H₆⁵⁺ as an even chain of six, lowest δ state: a lower bound from the local energy of a combination of Slater functions

An electron moves around these fixed nuclei, with positions (x, y, z) in bohr:
  1: charge 1 at (0, 0, −35)
  2: charge 1 at (0, 0, −21)
  3: charge 1 at (0, 0, −7)
  4: charge 1 at (0, 0, 7)
  5: charge 1 at (0, 0, 21)
  6: charge 1 at (0, 0, 35)
E is the lowest level that is odd in x and y. In atomic units, without the constant repulsion between the nuclei, H = −∇²/2 + V, where V is the sum over the nuclei of −(charge)/(distance from the nucleus). The lowest such state is χ = xy times a positive function, as it has no nodes beyond those that its symmetry forces. Since ∇²χ = 0, ∇²(χf) = χΔf, where Δf = ∇²f + 2∇χ·∇f/χ.
A variational calculation with many Gaussians gives E ≈ −0.2792 (computed). The task is to prove a lower bound without a basis set.

Terms that are alike share a coefficient, and are written as sums:
  Σ is over all the nuclei
  Σ_B is over nuclei 2 and 5
  Σ_C is over nuclei 3 and 4
  Σ_L is over the pairs (2, 3) and (5, 4), 14 apart
  Σ_M is over the pair (3, 4), 14 apart
Inside a sum, a is the electron's distance from the first nucleus and b from the second. So |∇a| = 1 and Δa = 6/a, and c = ∇a·∇b is the cosine of the angle between the directions to the two nuclei. Also r² = x² + y² + z².

For a positive function P, which may have cusps but no kink across a surface, the local energy of φ = χP is
  W = Hφ/φ = V − ΔP/(2P).
For any state ψ of this symmetry, integration by parts gives ⟨ψ|H − W|ψ⟩ = ∫|∇ψ − ψ∇φ/φ|²/2 ≥ 0, so E ≥ inf W (Barta's inequality). If P is a linear combination of fixed functions, W ≥ a given bound is one linear constraint on the coefficients for each point, so the best bound comes from linear programs, and needs no integrals. Only a few constraints are active. Adding a multiple of f to P changes W at the rate ((V − W)f − Δf/2)/P. The sum of these rates, weighted by the active constraints' Lagrange multipliers, is the rate at which the best bound starts to change, so it gives the coefficient's sign. The exception is an f that outgrows P far away, as a negative coefficient would then make P negative. Limits are for ε → 0⁺. Where W diverges, the constraint is that its leading coefficient is not negative, and the rates are those of that coefficient. The rates use the printed coefficients. Multipliers and optimized values are only computed. The multipliers add up to 1, apart from those where W diverges, and negligible ones are left out. “Proved” means that P > 0 and W ≥ the bound were verified for all configurations by interval arithmetic on boxes, with 1/r as a coordinate far away, and with each pole bounded through its coefficient. Proved bounds are rounded down, and the gaps and their percentages come from the bounds and E as printed.

Far away, W tends to −k²/2 if P falls off as exp(−kr), so the bound can only approach E if k ≤ √(−2E) ≈ 0.747. Start with equal orbitals on all the nuclei, P = Σ(exp(−0.64a)). At a nucleus, W has a pole with coefficient 1.92/P minus the charge. For one nucleus of each kind:
  nucleus 1: P ≈ 1.000, coefficient 0.920
  nucleus 2: P ≈ 1.000, coefficient 0.920
  nucleus 3: P ≈ 1.000, coefficient 0.920
No pole is negative, and E ≥ −0.369 is proved, which leaves a gap of 0.090 to the computed E. W is lowest at (0, 0, 0), 7.0 from nuclei 3 and 4, which is constraint (1).

Each new term comes from a scan of simple ones, with exponents and constants sized from the variational calculation. Every candidate in turn is added, with all the coefficients roughly optimized, and is set aside if that fails or makes them very large. One of the rest is picked by how close its bound comes to the computed E, with a penalty for a long formula. The other candidates shown are sampled afterwards, favouring those that gain, but leaving out any that beat it or nearly tie. Pairs of the candidates shown are tried too, though some may be skipped. A pair is kept only if it looks clearly better than those tried that include the term picked and have no tiny coefficient. These tries are reported only when they are adopted.

Round 1. About 90 candidates are tried for a term βf, including these:
  f = Σ_L(exp(−0.32a − 0.32b)), Δf = Σ_L((−1.92/a − 1.92/b + 0.2048(1 + c)) exp(−0.32a − 0.32b)).
  f = Σ_C(exp(−0.64a)/(10 + a)), Δf = Σ_C((−3.84/(a(10 + a)) + 0.4096/(10 + a) − 6/(a(10 + a)²) + 1.28/(10 + a)² + 2/(10 + a)³) exp(−0.64a)).
  f = Σ_L((a + b)² exp(−0.32a − 0.32b)), Δf = Σ_L((12(a + b)/a − 1.92(a + b)²/a + 12(a + b)/b − 1.92(a + b)²/b + 4(1 + c) − 2.56(1 + c)(a + b) + 0.2048(1 + c)(a + b)²) exp(−0.32a − 0.32b)). It outgrows P far away, so β ≥ 0.
  f = Σ_L((a² − b²) exp(−a)), Δf = Σ_L((−10a + 6b²/a + a² − b² + 4bc) exp(−a)).
  f = z² exp(−0.64√(50 + r²))/(50 + r²), Δf = (2/(50 + r²) − 7.04z²/((50 + r²)√(50 + r²)) − 22z²/(50 + r²)² + 0.4096r²z²/(50 + r²)² + 3.2r²z²/((50 + r²)²√(50 + r²)) + 8r²z²/(50 + r²)³) exp(−0.64√(50 + r²)).
  f = Σ_C(a² exp(−0.64a)), Δf = Σ_C((14 − 6.4a + 0.4096a²) exp(−0.64a)). It outgrows P far away, so β ≥ 0.
With all the coefficients optimized again:
  f | rate at (1) | best β | bound
  Σ_L(exp(−0.32a − 0.32b)) | −0.0010 | no gain (meaning under about 1% of what is left to gain)
  Σ_C(exp(−0.64a)/(10 + a)) | −0.00093 | −7.5 | −0.357
  Σ_L((a + b)² exp(−0.32a − 0.32b)) | −0.41 | no gain
  Σ_L((a² − b²) exp(−a)) | −0.0000093 | no gain
  z² exp(−0.64√(50 + r²))/(50 + r²) | −0.0096 | −14 | −0.359
  Σ_C(a² exp(−0.64a)) | 2.0 | 0.060 | −0.344
Keep Σ_C(a² exp(−0.64a)), so that P = Σ(exp(−0.64a)) + β Σ_C(a² exp(−0.64a)).
With β = 0.07, E ≥ −0.344 is proved, which leaves a gap of 0.065.
At the optimum, the active constraint is:
  (1) (0, 0, 14.85), 6.1 from nucleus 5: multiplier 1

Round 2. About 90 candidates are tried for a term γf, including these:
  f = Σ_M(exp(−0.5a − 0.5b)), Δf = Σ_M((−3/a − 3/b + 0.5 + 0.5c) exp(−0.5a − 0.5b)).
  f = Σ_L(b exp(−0.64a)), Δf = Σ_L((6/b − 3.84b/a + 0.4096b − 1.28c) exp(−0.64a)).
  f = Σ_B(a² exp(−a)), Δf = Σ_B((14 − 10a + a²) exp(−a)).
  f = Σ_C(a³ exp(−0.64a)), Δf = Σ_C((24a − 7.68a² + 0.4096a³) exp(−0.64a)). It outgrows P far away, so γ ≥ 0.
  f = Σ_B(a exp(−0.64a)), Δf = Σ_B((6/a − 5.12 + 0.4096a) exp(−0.64a)).
With all the coefficients optimized again:
  f | rate at (1) | best γ | bound
  Σ_M(exp(−0.5a − 0.5b)) | −0.0000022 | no gain
  Σ_L(b exp(−0.64a)) | −0.32 | −0.018 | −0.338
  Σ_B(a² exp(−a)) | 0.057 | 0.24 | −0.338
  Σ_C(a³ exp(−0.64a)) | −0.026 | no gain
  Σ_B(a exp(−0.64a)) | 0.094 | 0.17 | −0.335
Keep Σ_B(a exp(−0.64a)), so that P = Σ(exp(−0.64a)) + β Σ_C(a² exp(−0.64a)) + γ Σ_B(a exp(−0.64a)).
With γ = 0.2 and β = 0.1, E ≥ −0.336 is proved, which leaves a gap of 0.057.

Round 3. So far k = 0.64. Try other values in P = Σ(exp(−ka)) + β Σ_C(a² exp(−ka)) + γ Σ_B(a exp(−ka)), optimizing the coefficients for each:
  k = 0.53: −0.345
  k = 0.59: −0.339
  k = 0.64: −0.335
  k = 0.65: −0.334
  k = 0.7: −0.335
  k = 0.74: −0.340
Keep k = 0.65, so that P = Σ(exp(−0.65a)) + β Σ_C(a² exp(−0.65a)) + γ Σ_B(a exp(−0.65a)).
With γ = 0.2 and β = 0.1, E ≥ −0.336 is proved, which leaves a gap of 0.057.
The search went further, but those steps are left out, as each gained little or was not proved.

In all, P = Σ(exp(−0.65a)) + 0.1 Σ_C(a² exp(−0.65a)) + 0.2 Σ_B(a exp(−0.65a))
gives E ≥ −0.336. The gap is 20% of the binding energy, −E.